Certifying the spin gap of a 12-site piece of the triangular lattice in the Hubbard model

The sites, with one orbital each, lie on a triangular grid:

   1   2   3
 4       5   6
   7   8       9
    10  11  12

The 17 nearest-neighbour bonds are 1–2–3, 5–6, 7–8, 10–11–12, 1–4, 2–5, 3–5, 3–6, 4–7, 5–8, 6–9, 7–10, 8–10, 8–11 and 9–12. The Hamiltonian is H = −t Σ hᵢⱼ + U Σ nᵢ↑nᵢ↓, where hᵢⱼ = Σσ (c†ᵢσ cⱼσ + h.c.) hops along a bond. Here t = 1 and U = 1, so energies are in units of t.

For 13 electrons in this finite lattice model, E(S) is the lowest energy with total spin S. Which spin lies lowest, and by how much?

Bounds are rounded outwards (lower ones down, upper ones up). Gaps and ratios come from the rounded numbers.

The one-electron levels are −3.097, −2.432, −1.618, −1.117, −0.618, 0.509, 0.580, 0.618, 1.521, 1.618, 1.704 and 2.332, so 13 free electrons leave an open shell, with one in the orbital at 0.580. Site by site, the frontier orbital is (0.39, 0.16, −0.37, −0.39, −0.11, 0.16, −0.16, 0.11, 0.39, 0.37, −0.16, −0.39) at 0.580. The table has the first four of the six possible spins.

S | multiplets | free electrons | E(S) ≤ (Lanczos vector)
1/2 | 339,768 | −16.17 | −12.8532
3/2 | 283,140 | −16.06 | −12.8472
5/2 | 94,380 | −13.92 | −11.0319
7/2 | 13,728 | −11.18 | −8.7832

The trial states suggest Δ = E(3/2) − E(1/2) ≈ 0.0060, but a positive lower bound on Δ needs a lower bound on E(3/2) above −12.8532. We minimize ⟨H⟩ over moments for which ⟨A†B⟩ is a positive semidefinite matrix, and verify the dual solution in interval arithmetic. The sector enters as ⟨A†Z⟩ = 0 for Z = Σnᵢ − 13 and the total Sᶻ − S and S⁺, which annihilate a multiplet's top state. Moments are averaged over the four permutations of the sites that preserve H. Rung 0 draws A and B from 1, cᵢσ, nᵢ, nᵢ↑nᵢ↓, cᵢ↑cᵢ↓ and the spins Sᵢ, and each later rung adds a family, all together with adjoints, spin-rotated images and i ↔ j.

rung | added | moments | seconds | E(1/2) ≥ | E(3/2) ≥ | Δ ≥ | Δ ≤
0 | – | 274 and 274 | 0.2 | −15.1548 | −15.0029 | −2.1497 | 2.3076
1 | nᵢ↓cᵢ↑ on the 12 sites | 390 and 390 | 0.3 | −13.4197 | −13.0217 | −0.1685 | 0.5725
2 | Sᶻᵢcⱼ↑ + S⁻ᵢcⱼ↓ on the 17 bonds | 1040 and 1040 | 3.3 | −13.1441 | −12.9285 | −0.0753 | 0.2969
3 | Sᶻᵢcₖ↑ + S⁻ᵢcₖ↓ on the 20 pairs i, k two bonds apart | 2481 and 2481 | 19 | −13.0655 | −12.9091 | −0.0559 | 0.2183
4 | c†ⱼ↓cᵢ↑cᵢ↓ on the 17 bonds | 4019 and 4019 | 54 | −13.0587 | −12.8988 | −0.0456 | 0.2115

No rung proves Δ > 0: the last leaves 0.0516 between the bounds on E(3/2), which is 8.6 times the expected gap. The differences of each rung's two lower bounds, 0.3980, 0.2156, 0.1564 and 0.1599 from rung 1 on, are only estimates. At rung 2, a rotation-invariant mixture with only ⟨S²⟩ ≥ 15/4 has 524 moments and gives E(3/2) ≥ −13.1574, a loss of 0.2289. Keeping Sᶻ = 3/2 but dropping the condition on S⁺ gives −12.9285, with no loss at these digits.

Some uncertified moments at rung 4, beside the symmetry-averaged trial states', are:

moment | S = 1/2, optimum | S = 1/2, trial | S = 3/2, optimum | S = 3/2, trial
⟨Sᶻ₁⟩ | 0.035 | 0.030 | 0.106 | 0.106
⟨Sᶻ₂⟩ | 0.030 | 0.101 | 0.108 | 0.108
⟨Sᶻ₃⟩ | 0.078 | −0.010 | 0.214 | 0.214
⟨Sᶻ₅⟩ | 0.042 | −0.001 | 0.107 | 0.106
⟨h₁₂⟩ | 1.180 | 1.032 | 1.162 | 1.167
⟨h₁₄⟩ | 1.187 | 1.422 | 1.159 | 1.163
⟨h₂₃⟩ | 0.929 | 1.049 | 0.825 | 0.827
⟨h₂₅⟩ | 0.680 | 0.666 | 0.730 | 0.731
⟨h₃₅⟩ | 0.568 | 0.323 | 0.807 | 0.812
⟨h₅₈⟩ | 1.256 | 1.452 | 1.058 | 1.059
electrons per orbital at 0.509 | 1.477 | 1.857 | 1.005 | 0.999
electrons per orbital at 0.580 | 0.777 | 0.130 | 0.994 | 0.996
electrons per orbital at 0.618 | 0.727 | 0.998 | 0.993 | 1.001
electrons per orbital at 1.521 | 0.031 | 0.030 | 0.019 | 0.012
electrons per orbital at 1.618 | 0.013 | 0.014 | 0.021 | 0.014

For other values of U the first rungs give these lower bounds on Δ.

U | E(1/2) ≤ | E(3/2) ≤ | difference | rung 1 | rung 2 | rung 3
−8 | −54.612 | −49.562 | 5.050 | 2.807 | 3.288 | 3.456
−2 | −24.060 | −23.308 | 0.752 | 0.243 | 0.405 | 0.450
2 | −9.965 | −9.944 | 0.021 | −0.609 | −0.254 | −0.193
4 | −5.209 | −5.111 | 0.098 | −1.522 | −0.636 | −0.513
8 | 1.505 | 1.610 | 0.105 | −2.341 | −1.018 | −0.863
16 | 11.221 | 11.289 | 0.068 | −2.602 | −1.058 | −0.891